Which solvable potential comes closest to the attractive Hellmann potential?

In the continuum in three dimensions, H = −½∇² + V(r) in atomic units, with V(r) = −(1 + 10e^(−r))/r. With n radial nodes, bound the levels (n = 0, ℓ = 3), (n = 2, ℓ = 1), (n = 0, ℓ = 4) and (n = 2, ℓ = 3) by pointwise comparison with solvable potentials. Errors, in brackets, are relative to the binding energy.

Bounds are rounded outwards (lower ones down, upper ones up). Errors and the gap come from the printed numbers.

Let U be V plus the centrifugal term. If U − W ≥ c everywhere, min–max puts each level above c plus W's level, and U − W ≤ c puts it below. Each c is proved in interval arithmetic, for rounded parameters. Only some of the forms tried are listed. On each side the last is the best, leaving aside any that barely improves on a simpler one. Errors are measured from the middle of the node count's interval.

For n = 0, ℓ = 3, U = −(1 + 10e^(−r))/r + 6/r², and a validated node count gives −0.031369 < E < −0.031368.
- The Kratzer form, W = ½[s(s − 1)/r² − b/r], has the level ½[−b²/(2n + 2s)²]. With s = 2.41 and b = 0.807: W = 1.69905/r² − 0.4035/r and U − W ≥ −0.0207, tightest at r ≈ 1.2 and 14. Adding ½[−(0.807/4.82)²] ≈ −0.01402 gives E ≥ −0.0348 (11%).
- The Morse form, W = ½[α²b²(e^(−2α(r − s)) − 2e^(−α(r − s)))], has the level ½[−α²(b − n − ½)²] if b > n + ½, on the whole line, which only lowers it. With α = 0.13, s = 12.2 and b = 1.42: W = 0.01703858[e^(−0.26(r − 12.2)) − 2e^(−0.13(r − 12.2))] and U − W ≥ −0.024889, tightest at r ≈ 10 and 21. Adding ½[−(0.13·0.92)²] ≈ −0.007152 gives E ≥ −0.03205 (2.2%).
- The oscillator form, W = ½[s(s − 1)/r² + b²r²], has the level ½[b(4n + 2s + 1)]. With s = 4 and b = 0.0108: W = 6/r² + 0.00005832r² and U − W ≤ −0.07328, tightest at r ≈ 21. Adding ½[0.0108·9] ≈ 0.04860 gives E ≤ −0.0246 (22%).
- Coulomb, with s = 4 and b = 2: W = 6/r² − 1/r and U − W ≤ 0, tightest at r = ∞. Adding ½[−(2/8)²] ≈ −0.031250 gives E ≤ −0.03125 (0.38%).
- From above, the search found no gain from moving s away from 4 in the Coulomb form.
The gap is 2.6%. This is how far the two best curves lie from U:
r | 7.7 | 12 | 17 | 24 | 32
probability inside r | 2% | 16% | 49% | 85% | 98%
Morse, below | 0.00190 | 0.00024 | 0.00019 | 0.00020 | 0.00200
Coulomb, above | 0.00059 | 0.00001 | 2×10⁻⁸ | 2×10⁻¹¹ | under 10⁻¹²

For n = 2, ℓ = 1, U = −(1 + 10e^(−r))/r + 1/r², and a validated node count gives −0.1138 < E < −0.1137.
- The Eckart form, W = ½[s(s − 1)α²/sinh²(αr) − bα coth(αr)], has the level ½[−b²/(2n + 2s)² − α²(n + s)²] if b > 2α(n + s)². With α = 0.59, s = 1.83 and b = 18.1: W = 0.264364545/sinh²(0.59r) − 5.3395 coth(0.59r) and U − W ≥ 5.1897, tightest at r ≈ 4.5. Adding ½[−(18.1/7.66)² − 2.2597²] ≈ −5.3448 gives E ≥ −0.156 (37%).
- Coulomb, with s = 2 and b = 2: W = 1/r² − 1/r and U − W ≤ 0, tightest at r = ∞. Adding ½[−(2/8)²] ≈ −0.0313 gives E ≤ −0.031 (73%).

For n = 0, ℓ = 4, U = −(1 + 10e^(−r))/r + 10/r², and a validated node count gives −0.02000150 < E < −0.02000149.
- Kratzer, with s = 3.99 and b = 1.33: W = 5.96505/r² − 0.665/r and U − W ≥ −0.006954, tightest at r ≈ 24. Adding ½[−(1.33/7.98)²] ≈ −0.013889 gives E ≥ −0.02085 (4.2%).
- Morse, with α = 0.085, s = 20.2 and b = 1.58: W = 0.009018245[e^(−0.17(r − 20.2)) − 2e^(−0.085(r − 20.2))] and U − W ≥ −0.016089, tightest at r ≈ 17 and 31. Adding ½[−(0.085·1.08)²] ≈ −0.004214 gives E ≥ −0.02031 (1.5%).
- The Pöschl–Teller form, W = ½[α²s(s − 1)/sinh²(αr) − α²b(b + 1) sech²(αr)], has the level ½[−α²(b − s − 2n)²] if b > s + 2n. With α = 0.039, s = 3.32 and b = 5.94: W = 0.0058576752/sinh²(0.039r) − 0.0313505478 sech²(0.039r) and U − W ≥ −0.014965, tightest at r ≈ 17 and 33. Adding ½[−(0.039·2.62)²] ≈ −0.005220 gives E ≥ −0.02019 (0.94%).
- Oscillator, with s = 5 and b = 0.00611: W = 10/r² + 0.00001866605r² and U − W ≤ −0.05013, tightest at r ≈ 30. Adding ½[0.00611·11] ≈ 0.03361 gives E ≤ −0.0165 (18%).
- Pöschl–Teller, with α = 0.029, s = 5 and b = 11.5: W = 0.00841/sinh²(0.029r) − 0.060446875 sech²(0.029r) and U − W ≤ 0.00003, tightest at r ≈ 28 and ∞. Adding ½[−(0.029·6.5)²] ≈ −0.01777 gives E ≤ −0.0177 (12%).
- Coulomb, with s = 5 and b = 2: W = 10/r² − 1/r and U − W ≤ 0, tightest at r = ∞. Adding ½[−(2/10)²] ≈ −0.02000000 gives E ≤ −0.0200000 (0.0075%).

For n = 2, ℓ = 3, U = −(1 + 10e^(−r))/r + 6/r², and a validated node count gives −0.0139545 < E < −0.0139544.
- Kratzer, with s = 2.59 and b = 1.49: W = 2.05905/r² − 0.745/r and U − W ≥ −0.00413, tightest at r ≈ 31. Adding ½[−(1.49/9.18)²] ≈ −0.013172 gives E ≥ −0.0174 (25%).
- Morse, with α = 0.075, s = 14 and b = 3.27: W = 0.03007378125[e^(−0.15(r − 14)) − 2e^(−0.075(r − 14))] and U − W ≥ −0.01372, tightest at r ≈ 9.8 and 48. Adding ½[−(0.075·0.77)²] ≈ −0.00167 gives E ≥ −0.0154 (10%).
- Pöschl–Teller, with α = 0.035, s = 2.15 and b = 8.02: W = 0.00151440625/sinh²(0.035r) − 0.044308495 sech²(0.035r) and U − W ≥ −0.012763, tightest at r ≈ 11 and 52. Adding ½[−(0.035·1.87)²] ≈ −0.002142 gives E ≥ −0.01491 (6.8%).
- Oscillator, with s = 4 and b = 0.00161: W = 6/r² + 0.00000129605r² and U − W ≤ −0.0206, tightest at r ≈ 73. Adding ½[0.00161·17] ≈ 0.01369 gives E ≤ −0.0069 (51%).
- Pöschl–Teller, with α = 0.015, s = 4 and b = 16.6: W = 0.00135/sinh²(0.015r) − 0.032868 sech²(0.015r) and U − W ≤ 0.00004, tightest at r ≈ 52 and ∞. Adding ½[−(0.015·8.6)²] ≈ −0.00832 gives E ≤ −0.0082 (41%).
- Coulomb, with s = 4 and b = 2: W = 6/r² − 1/r and U − W ≤ 0, tightest at r = ∞. Adding ½[−(2/12)²] ≈ −0.0138889 gives E ≤ −0.013888 (0.48%).

By these comparisons, the step from (n = 2, ℓ = 1) up to (n = 0, ℓ = 3) is between −0.01 and 0.13, which leaves their order open.